Which solvable potential comes closest to a Coulomb-plus-two-thirds-power potential for bottom–charm mesons?

In the continuum in three dimensions, H = −0.4∇² + V(r), in GeV and GeV⁻¹, for a reduced mass of 1.25, with V(r) = −0.4/r + 0.4r^(2/3). With n radial nodes, bound the levels (n = 0, ℓ = 4), (n = 3, ℓ = 0), (n = 0, ℓ = 6) and (n = 2, ℓ = 3) by pointwise comparison with solvable potentials. Errors, in brackets, are relative to the kinetic energy.

Bounds are rounded outwards (lower ones down, upper ones up). Errors and the gap come from the printed numbers.

Let U be V plus the centrifugal term. If U − W ≥ c everywhere, min–max puts each level above c plus W's level, and U − W ≤ c puts it below. Each c is proved in interval arithmetic, for rounded parameters. Only some of the forms tried are listed. On each side the last is the best, leaving aside any that barely improves on a simpler one. Errors are measured from the middle of the node count's interval.

For n = 0, ℓ = 4, U = −0.4/r + 0.4r^(2/3) + 8/r², and a validated node count gives 1.53776 < E < 1.53777, with a kinetic energy near 0.436.
- The Coulomb form, W = 0.4[s(s − 1)/r² − b/r], has the level 0.4[−b²/(2n + 2s)²]. With s = 5 and b = 10.3: W = 8/r² − 4.12/r and U − W ≥ 1.9131, tightest at r ≈ 4.9. Adding 0.4[−(10.3/10)²] ≈ −0.4244 gives E ≥ 1.488 (11%).
- The Pöschl–Teller form, W = 0.4[α²s(s − 1)/sinh²(αr) − α²b(b + 1) sech²(αr)], has the level 0.4[−α²(b − s − 2n)²] if b > s + 2n. With α = 0.12, s = 4.43 and b = 15.8: W = 0.087522624/sinh²(0.12r) − 1.5289344 sech²(0.12r) and U − W ≥ 2.28029, tightest at r ≈ 3.8. Adding 0.4[−(0.12·11.37)²] ≈ −0.74463 gives E ≥ 1.5356 (0.50%).
- From below, the search found no gain from moving s away from 5 in the Coulomb form.
- The oscillator form, W = 0.4[s(s − 1)/r² + b²r²], has the level 0.4[b(4n + 2s + 1)]. With s = 5 and b = 0.199: W = 8/r² + 0.0158404r² and U − W ≤ 0.6956, tightest at r ≈ 5.3. Adding 0.4[0.199·11] ≈ 0.8756 gives E ≤ 1.572 (7.9%).
- The trigonometric Rosen–Morse form, W = 0.4[s(s − 1)α²/sin²(αr) − bα cot(αr)], has the level 0.4[−b²/(2n + 2s)² + α²(n + s)²] inside a wall at π/α. With α = 0.18, s = 6.12 and b = 11: W = 0.406093824/sin²(0.18r) − 0.792 cot(0.18r) and U − W ≤ 1.37767, tightest at r ≈ 6.3. Adding 0.4[1.1016² − (11/12.24)²] ≈ 0.16235 gives E ≤ 1.5401 (0.54%).
- From above, the search found no gain from moving s away from 5 in the oscillator form.
The gap is 1.0%. This is how far the two best curves lie from U:
r | 2.9 | 3.9 | 5.1 | 6.4 | 7.9
probability inside r | 2% | 16% | 51% | 84% | 98%
Pöschl–Teller, below | 0.01000 | 0.00003 | 0.00135 | 0.00035 | 0.00534
trigonometric Rosen–Morse, above | 0.00746 | 0.00058 | 0.00131 | 0.00003 | 0.00997

For n = 3, ℓ = 0, U = −0.4/r + 0.4r^(2/3), and a validated node count gives 1.6736 < E < 1.6737, with a kinetic energy near 0.493.
- Pöschl–Teller, with α = 0.22, s = 0.67 and b = 9.64: W = −0.004280496/sinh²(0.22r) − 1.985747456 sech²(0.22r) and U − W ≥ 1.7388, tightest at r ≈ 0.40 and 6.7. Adding 0.4[−(0.22·2.97)²] ≈ −0.1708 gives E ≥ 1.568 (21%).
- Oscillator, with s = 1 and b = 0.168: W = 0.0112896r² and U − W ≤ 0.8552, tightest at r ≈ 6.7. Adding 0.4[0.168·15] ≈ 1.0080 gives E ≤ 1.864 (39%).
- Trigonometric Rosen–Morse, with α = 0.25, s = 1.8 and b = 4.77: W = 0.036/sin²(0.25r) − 0.477 cot(0.25r) and U − W ≤ 1.2906, tightest at r ≈ 0.87 and 7.7. Adding 0.4[1.2² − (4.77/9.6)²] ≈ 0.4772 gives E ≤ 1.768 (19%).

For n = 0, ℓ = 6, U = −0.4/r + 0.4r^(2/3) + 16.8/r², and a validated node count gives 1.83634 < E < 1.83635, with a kinetic energy near 0.499.
- Coulomb, with s = 7 and b = 15.5: W = 16.8/r² − 6.2/r and U − W ≥ 2.285, tightest at r ≈ 6.3. Adding 0.4[−(15.5/14)²] ≈ −0.4903 gives E ≥ 1.794 (8.5%).
- Pöschl–Teller, with α = 0.095, s = 6.32 and b = 21.5: W = 0.121376864/sinh²(0.095r) − 1.7463375 sech²(0.095r) and U − W ≥ 2.66713, tightest at r ≈ 5.1 and 7.9. Adding 0.4[−(0.095·15.18)²] ≈ −0.83186 gives E ≥ 1.8352 (0.23%).
- Oscillator, with s = 7 and b = 0.169: W = 16.8/r² + 0.0114244r² and U − W ≤ 0.8492, tightest at r ≈ 6.6. Adding 0.4[0.169·15] ≈ 1.0140 gives E ≤ 1.864 (5.5%).
- Trigonometric Rosen–Morse, with α = 0.14, s = 8.58 and b = 16.5: W = 0.509885376/sin²(0.14r) − 0.924 cot(0.14r) and U − W ≤ 1.63044, tightest at r ≈ 7.8. Adding 0.4[1.2012² − (16.5/17.16)²] ≈ 0.20733 gives E ≤ 1.8378 (0.29%).

For n = 2, ℓ = 3, U = −0.4/r + 0.4r^(2/3) + 4.8/r², and a validated node count gives 1.8723 < E < 1.8724, with a kinetic energy near 0.514.
- Coulomb, with s = 4 and b = 12.8: W = 4.8/r² − 5.12/r and U − W ≥ 2.1042, tightest at r ≈ 5.6. Adding 0.4[−(12.8/12)²] ≈ −0.4551 gives E ≥ 1.649 (43%).
- Pöschl–Teller, with α = 0.11, s = 3.45 and b = 18.8: W = 0.0409101/sinh²(0.11r) − 1.8016416 sech²(0.11r) and U − W ≥ 2.4832, tightest at r ≈ 8.9. Adding 0.4[−(0.11·11.35)²] ≈ −0.6235 gives E ≥ 1.859 (2.6%).
- Oscillator, with s = 4 and b = 0.156: W = 4.8/r² + 0.0097344r² and U − W ≤ 0.9319, tightest at r ≈ 7.4. Adding 0.4[0.156·17] ≈ 1.0608 gives E ≤ 1.993 (23%).
- Trigonometric Rosen–Morse, with α = 0.17, s = 5.24 and b = 11.2: W = 0.256835456/sin²(0.17r) − 0.7616 cot(0.17r) and U − W ≤ 1.5208, tightest at r ≈ 8.5. Adding 0.4[1.2308² − (11.2/14.48)²] ≈ 0.3666 gives E ≤ 1.888 (3.0%).

By these comparisons, the step from (n = 0, ℓ = 4) up to (n = 3, ℓ = 0) is between 0.02 and 0.24, which proves their order.